Relaxation rate of a birth–death process with self-repressed production

A count n = 0, 1, 2, … rises by one at rate b(n) = 12n²/(n² + 36) + 40/(n + 3) (cooperative self-activation + self-repressed production) and falls by one at rate d(n) = 3n (decay). Bound the generator's gap Δ, with no cut-off on n.

Bounds are rounded outwards (lower ones down, upper ones up), and the constant B in Hardy's inequality is rounded up. Percentages come from the printed bounds.

For any observable f, the differences f(n+1) − f(n) decay under a tridiagonal matrix whose row n is −d(n), a(n) = b(n) + d(n+1), −b(n+1). Constants drop out, so its lowest level is Δ. A positive trial vector with successive ratios v(n) gives Chen's Barta-type bound Δ ≥ inf κ(n), κ = a(n) − d(n)/v(n−1) − b(n+1)v(n).
With v = 1, κ = (3n⁶ + 27n⁵ + 337n⁴ + 1037n³ + 4576n² + 20052n + 96048)/[(n + 3)(n + 4)(n² + 36)(n² + 2n + 37)], and runs 6.01, 4.12, 47/15, 2.66, 2.49, 2.47, 2.53, 2.60, …. Its least value is at n = 5, so Δ ≥ 2.47.

From π(n+1)/π(n) = b(n)/d(n+1), the equilibrium π runs 0.029, 0.13, 0.22, 0.23, 0.17, 0.11, 0.059, 0.030, 0.013, 0.0056, 0.0022, …, with median 3. Hardy's inequality gives Δ ≥ 1/(4B), where B is the largest product of a tail's probability and the resistance Σ1/(πb) between it and the median. From the unrounded π, the largest on each side are 0.1585 × 1.237 for n ≤ 1 and 0.2193 × 1.103 for n ≥ 5. So Δ ≥ 1/(4 × 0.242) ≥ 1.03.

To force κ ≥ x, take p(n) = b(n+1)v(n) from the pivots p(n) = a(n) − x − b(n)d(n)/p(n−1). Long values of b, d and a are shown to five digits, but used unrounded:
n | b | d | a | p at x = 2.9, rounded down | at 2.92, up
0 | 40/3 | 0 | 49/3 | 13.43 | 13.42
1 | 382/37 | 3 | 604/37 | 11.11 | 11.1
2 | 9.2 | 6 | 18.2 | 10.33 | 10.31
3 | 136/15 | 9 | 316/15 | 10.26 | 10.24
4 | 856/91 | 12 | 2221/91 | 10.5 | 10.47
5 | 605/61 | 15 | 1703/61 | 10.84 | 10.79
6 | 94/9 | 18 | 283/9 | 11.2 | 11.11
7 | 928/85 | 21 | 2968/85 | 11.54 | 11.37
8 | 3112/275 | 24 | 38.316 | 11.88 | 11.51
9 | 454/39 | 27 | 1624/39 | 12.28 | 11.42
10 | 2630/221 | 30 | 9923/221 | 12.92 | 10.72
11 | 12.106 | 33 | 48.106 | 14.28 | 7.921
12 | 184/15 | 36 | 769/15 | 17.44 | −7.403
13 | 5081/410 | 39 | 54.393 | – | –
As p(12) ≥ b(13), continue with v = 1. Then κ(13 + j) − 2.9 ≥ (j⁶ + 87j⁵ + 3619j⁴ + 77865j³ + 817156j² + 3281064j + 234240)/[10(j + 17)(j + 16)(j² + 28j + 232)(j² + 26j + 205)] ≥ 0, so Δ ≥ 2.9. The pivot −7.403 shows that a finite block has a level at or below 2.92, so Δ ≤ 2.92.

The same two tests, with x optimized:
pivots kept | tail v | Δ ≥ | Δ ≤ | width over the best upper bound | seconds
3 | 21/20 | 2.56 | 7.59 | 173% | 0.4
5 | 11/10 | 2.77 | 4.58 | 62% | 0.4
8 | 51/50 | 2.9053 | 3.21 | 10% | 0.4
10 | 51/50 | 2.9069 | 2.979 | 2.5% | 0.3
13 | 51/50 | 2.90880 | 2.9132 | 0.15% | 0.4
15 | 1 | 2.90894 | 2.90939 | 0.015% | 0.4
18 | 1 | 2.90894 | 2.90896 | <0.001% | 0.4

So 2.90894 ≤ Δ ≤ 2.90896, a width of under 0.001% of the upper bound. Hardy reaches 35% of that bound, and v = 1 reaches 85%. The test function n has ⟨b⟩/Var n ≈ 9.72/3.29, about 1.02 times that bound (uncertified).